Two-electron density-matrix bounds for the nitrate radical (NO₃), (11e, 10o)

The model geometry is planar D3h, with these bond lengths in Å: each N–O 1.22. H is the Coulomb Hamiltonian of 11 electrons in the 10 natural orbitals of a ²B₂ CASSCF/cc-pVDZ solution, with 10 inner orbitals (5 a₁, 1 a₂, 2 b₁, 2 b₂) kept full. This finite model is defined by its integrals in double precision, and its lower bounds say nothing about the continuum.

Orbitals (C2v labels; main atomic weights):
1 (a₁): mixed; O2/O3 2p 80%, N 2p 15%
2 (a₁): σ(N–O); N 2s 42%, O2/O3 2p 29%
3 (b₂): mixed; O2/O3 2p 68%, O1 2p 20%
4 (b₂): σ(N–O2, N–O3); O2/O3 2p 63%, N 2p 35%
5 (a₁): σ(N–O1); O2/O3 2p 38%, O1 2p 34%
6 (b₂): nonbonding; O1 2p 76%, O2/O3 2p 24%
7 (a₁): σ*(N–O); N 2s 45%, O2/O3 2p 23%
8 (b₂): σ*(N–O2, N–O3); N 2p 45%, O2/O3 2p 37%
9 (a₁): σ*(N–O1); N 2p 46%, O2/O3 2p 23%
10 (b₁): π*(N–O); N 2p 39%, O2/O3 2p 33%, non-valence 21%

The determinant Φ with occupations |2222210000⟩ and unpaired spins up lies at −278.7987 hartree. E is H's lowest doublet eigenvalue, in millihartree (mEh) from there, and −E will be called the correlation energy. How closely does each positivity condition bound E, and what does it forbid?

Energy bounds are rounded outwards (lower ones down, upper ones up). The gaps and percentages that follow come from the printed numbers, and are rounded down where marked ≥.

⟨H⟩ is linear in the one- and two-electron density matrices (the moments), so its minimum under conditions that every state obeys is a lower bound, here certified in interval arithmetic. The minimizing moments are called the optimum. With annihilators a, occupations n = a†a and their total N, ⟨B†B⟩ ≥ 0 for any linear combination B of monomials aa (D), a†a† (Q) or a†a (G). For aaa (T1) or a†aa (T2), the three-electron terms cancel in ⟨B†B + BB†⟩ ≥ 0. With S_z = S = 1/2, the sum rules are ⟨X(N↑ − 6)⟩ = ⟨X(N↓ − 5)⟩ = ⟨XS₊⟩ = 0 for X = 1 or a†a. They fix 15 ↑↑, 30 ↑↓ and 10 ↓↓ electron pairs, and 6, 20 and 10 hole pairs. The 2,608 distinct moments fill blocks of these sizes.
operators | A₁ | A₂ | B₁ | B₂
D, Q, ΔS_z = 0 | 42 | 8 | 10 | 40
D, Q, ΔS_z = ±1 | 16 | 4 | 5 | 20
G, ΔS_z = 0 | 84 | 16 | 20 | 80
G, ΔS_z = ±1 | 42 | 8 | 10 | 40
T1, ΔS_z = ±1/2 | 165 | 60 | 57 | 168
T1, ΔS_z = ±3/2 | 40 | 20 | 16 | 44
T2, ΔS_z = ±1/2 | 545 | 180 | 181 | 544
T2, ΔS_z = ±3/2 | 165 | 60 | 57 | 168

H couples Φ by V = 118 mEh to a function with occupations |2212121000⟩ that lies Δ = 1321 above it, so those two alone reach about Δ/2 − √(V² + Δ²/4) = −10. Full CI (7,424 ²B₂ functions) gives a state Ψ with the leading weights |2222210000⟩ 0.948, |2212121000⟩ 0.0066, |2212210100⟩ 0.0032, |2121211100⟩ 0.0029, |2122111010⟩ 0.0026, |2220210200⟩ 0.0022 and occupations 1.989, 1.986, 1.981, 1.973, 1.970, 1.016, 0.031, 0.027, 0.025, 0.002. Ψ proves E ≤ −110.544 and is numerically exact, so a lower bound's gap to that is its own slack. Among cheaper upper bounds, CISD (223 functions) gives −105.7, CISDT (1,104 functions) gives −108.2 and CISDTQ (3,047 functions) gives −110.486, with excitations counted by orbital occupations.

In the ladder, Pauli caps each spin orbital at one electron. An eigenvalue is the least value of a condition's mean square over B with coefficients of norm 1, and the last column has those below −10⁻⁵ of the next two conditions, at each optimum.
conditions | E ≥ | gap | gap over −E | seconds | eigenvalues
D | −9491 | 9380.456 | 8486% | 5.3 | Q −3.6, G −19
D+Pauli | −7529 | 7418.456 | 6711% | 6.0 | Q −1.0, G −8.0
DQ | −1131 | 1020.456 | 923% | 4.8 | G −2.7, T1 −0.44
DG | −153.3 | 42.756 | 39% | 7.9 | Q −0.025, T1 −0.024
DQG | −138.4 | 27.856 | 25% | 7.6 | T1 −0.0079, T2 −0.013
DQG+T1 | −122.93 | 12.386 | 11% | 13 | T2 −0.0047
DQG+T2 | −111.541 | 0.997 | 0.90% | 107 | T1 −0.00009
DQG+T1+T2 | −111.537 | 0.993 | 0.90% | 110 | –

D alone lets orbital 2 [σ(N–O)] hold 4.51 electrons, and Pauli closes 21% of the D gap.

The D+Pauli optimum violates Q, for example on orbitals 2 [σ(N–O)] and 5 [σ(N–O1)]. For B = a†₂↑a†₅↑, B†B = (1−n₂↑)(1−n₅↑) = 1 − n₂↑ − n₅↑ + n₂↑n₅↑ has the rounded mean 0.000 in Ψ, but −0.970 in that optimum. In all, Q closes 86% of the D+Pauli gap. Imposing this inequality alone gives E ≥ −7487, or 0.7% of the gain from Q. All of Q on these 2 orbitals gives E ≥ −7113, or 6.5% of that gain.

The DQ optimum violates G, for example on orbitals 1 [mixed], 2 [σ(N–O)] and 7 [σ*(N–O)]. Take B₁ = a†₁↓a₂↑ and B₂ = a†₁↓a₇↑.
rounded mean of | Ψ | DQ
B₁†B₁ = (1−n₁↓)n₂↑ = n₂↑ − n₁↓n₂↑ | 0.007 | 0.010
B₂†B₂ = (1−n₁↓)n₇↑ = n₇↑ − n₁↓n₇↑ | 0.001 | −0.119
B₁†B₂ = (1 − n₁↓)a†₂↑a₇↑ | 0.000 | −0.442
The last column's −0.119 for B₂ is already impossible, and the cross term makes it worse. For B = B₁ + B₂, ⟨B†B⟩ = 0.010 − 0.119 − 2×0.442 = −0.993, against 0.008 in Ψ. In all, G closes 97% of the DQ gap. Imposing this 2×2 block alone gains next to nothing. All of G on these 3 orbitals gives E ≥ −1126, or 0.5% of the gain from G.

The DG optimum violates Q, for example on orbitals 3 [mixed] and 6 [nonbonding]. Take B₁ = a†₃↑a†₆↓ and B₂ = a†₆↑a†₆↓.
rounded mean of | Ψ | DG
B₁†B₁ = (1−n₃↑)(1−n₆↓) = 1 − n₃↑ − n₆↓ + n₃↑n₆↓ | 0.003 | 0.003
B₂†B₂ = (1−n₆↑)(1−n₆↓) = 1 − n₆↑ − n₆↓ + n₆↑n₆↓ | 0.001 | −0.001
B₁†B₂ = −(1 − n₆↓)a†₆↑a₃↑ | 0.001 | 0.010
The last column's −0.001 for B₂ is already impossible, and the cross term makes it worse. For B = B₁ − B₂, ⟨B†B⟩ = 0.003 − 0.001 − 2×0.010 = −0.018, against 0.002 in Ψ. In all, Q closes 35% of the DG gap. Imposing this 2×2 block alone gives E ≥ −152.3, or 6.7% of the gain from Q. All of Q on these 2 orbitals gives E ≥ −151.8, or 10% of that gain.

The DQG optimum violates T1, for example on orbitals 4 [σ(N–O2, N–O3)], 5 [σ(N–O1)], 7 [σ*(N–O)], 8 [σ*(N–O2, N–O3)] and 9 [σ*(N–O1)]. Take B₁ = a₈↑a₇↑a₄↑ and B₂ = a₉↑a₇↑a₅↑ (braces are anticommutators).
rounded mean of | Ψ | DQG
{B₁†, B₁} = n₄↑n₇↑n₈↑ + (1−n₄↑)(1−n₇↑)(1−n₈↑) = 1 − n₄↑ − n₇↑ − n₈↑ + n₄↑n₇↑ + n₄↑n₈↑ + n₇↑n₈↑ | 0.0036 | 0.0010
{B₂†, B₂} = n₅↑n₇↑n₉↑ + (1−n₅↑)(1−n₇↑)(1−n₉↑) | 0.0031 | 0.0009
{B₁†, B₂} = [n₇↑ + (1−n₇↑)]a†₄↑a†₈↑a₉↑a₅↑ = a†₄↑a†₈↑a₉↑a₅↑ | −0.0027 | −0.0044
In the last column the cross term's size exceeds the Cauchy–Schwarz limit √(0.0010×0.0009) = 0.0009. For B = B₁ + B₂, ⟨B†B + BB†⟩ = 0.0010 + 0.0009 − 2×0.0044 = −0.0069, against 0.0013 in Ψ. In all, T1 closes 56% of the DQG gap. Imposing this 2×2 block alone gives E ≥ −138.2, or 1.3% of the gain from T1. All of T1 on these 5 orbitals gives E ≥ −137.9, or 3.2% of that gain.

The DQG optimum violates T2, for example on orbitals 2 [σ(N–O)], 8 [σ*(N–O2, N–O3)] and 10 [π*(N–O)]. Take B₁ = a†₂↓a₁₀↑a₈↓ and B₂ = a†₈↑a₁₀↑a₂↑.
rounded mean of | Ψ | DQG
{B₁†, B₁} = (1−n₂↓)n₈↓n₁₀↑ + n₂↓(1−n₈↓)(1−n₁₀↑) = n₂↓ − n₂↓n₈↓ − n₂↓n₁₀↑ + n₈↓n₁₀↑ | 0.9822 | 0.9822
{B₂†, B₂} = n₂↑(1−n₈↑)n₁₀↑ + (1−n₂↑)n₈↑(1−n₁₀↑) | 0.0019 | 0.0006
{B₁†, B₂} = [n₁₀↑ + (1−n₁₀↑)]a†₈↑a†₈↓a₂↓a₂↑ = a†₈↑a†₈↓a₂↓a₂↑ | −0.0190 | −0.0494
In the last column the cross term's size exceeds the Cauchy–Schwarz limit √(0.9822×0.0006) = 0.0243. For B = B₁ + 13B₂, ⟨B†B + BB†⟩ = 0.9822 + 169×0.0006 − 26×0.0494 = −0.2008, against 0.8093 in Ψ. In all, T2 closes 96% of the DQG gap. Imposing this 2×2 block alone gains next to nothing. All of T2 on these 3 orbitals gains next to nothing.

The DQG+T1 optimum violates T2, for example on orbitals 3 [mixed], 6 [nonbonding] and 10 [π*(N–O)]. Take B₁ = a†₁₀↑a₁₀↓a₆↓ and B₂ = a†₁₀↑a₁₀↓a₃↓.
rounded mean of | Ψ | DQG+T1
{B₁†, B₁} = n₆↓(1−n₁₀↑)n₁₀↓ + (1−n₆↓)n₁₀↑(1−n₁₀↓) = n₁₀↑ − n₆↓n₁₀↑ + n₆↓n₁₀↓ − n₁₀↑n₁₀↓ | 0.00000 | 0.00001
{B₂†, B₂} = n₃↓(1−n₁₀↑)n₁₀↓ + (1−n₃↓)n₁₀↑(1−n₁₀↓) | 0.00000 | −0.00005
{B₁†, B₂} = [(1−n₁₀↑)n₁₀↓ − n₁₀↑(1−n₁₀↓)]a†₆↓a₃↓ = −(n₁₀↑ − n₁₀↓)a†₆↓a₃↓ | 0.00000 | 0.00029
The last column's −0.00005 for B₂ is already impossible, and the cross term makes it worse. For B = B₁ − B₂, ⟨B†B + BB†⟩ = 0.00001 − 0.00005 − 2×0.00029 = −0.00062, against 0.00000 in Ψ. In all, T2 closes 92% of the DQG+T1 gap. Imposing this 2×2 block alone gains next to nothing. All of T2 on these 3 orbitals gains next to nothing.

The optima's moments, here and above, are uncertified. In this selection, n with no arrow counts both spins, and S is an orbital's spin.
rounded mean of | Ψ | DQG+T1+T2 | DQG+T1 | DQG | DQ
n₁ | 1.989 | 1.988 | 1.982 | 1.979 | 1.309
n₂ | 1.986 | 1.986 | 1.984 | 1.979 | 1.401
n₃ | 1.981 | 1.979 | 1.972 | 1.965 | 1.190
n₄ | 1.973 | 1.973 | 1.968 | 1.966 | 1.335
n₅ | 1.970 | 1.969 | 1.964 | 1.962 | 1.278
n₆ | 1.016 | 1.018 | 1.028 | 1.032 | 1.086
n₇ | 0.031 | 0.031 | 0.038 | 0.038 | 0.867
n₈ | 0.027 | 0.028 | 0.031 | 0.033 | 0.801
n₉ | 0.025 | 0.026 | 0.028 | 0.030 | 0.734
n₁₀ | 0.002 | 0.002 | 0.007 | 0.016 | 1.000
a†₈↑a†₈↓a₄↓a₄↑ | −0.047 | −0.048 | −0.051 | −0.061 | −0.031
a†₇↑a†₇↓a₅↓a₅↑ | −0.043 | −0.044 | −0.048 | −0.054 | 0.079
a†₉↑a†₉↓a₅↓a₅↑ | −0.038 | −0.038 | −0.043 | −0.050 | −0.081
S₅·S₇ | −0.005 | −0.005 | −0.005 | −0.007 | −0.031

So −111.537 ≤ E ≤ −110.544. CISD provably holds at least 105.7/138.4 ≥ 76.3% of the correlation energy by DQG, and 105.7/111.537 ≥ 94.7% by DQG+T1+T2.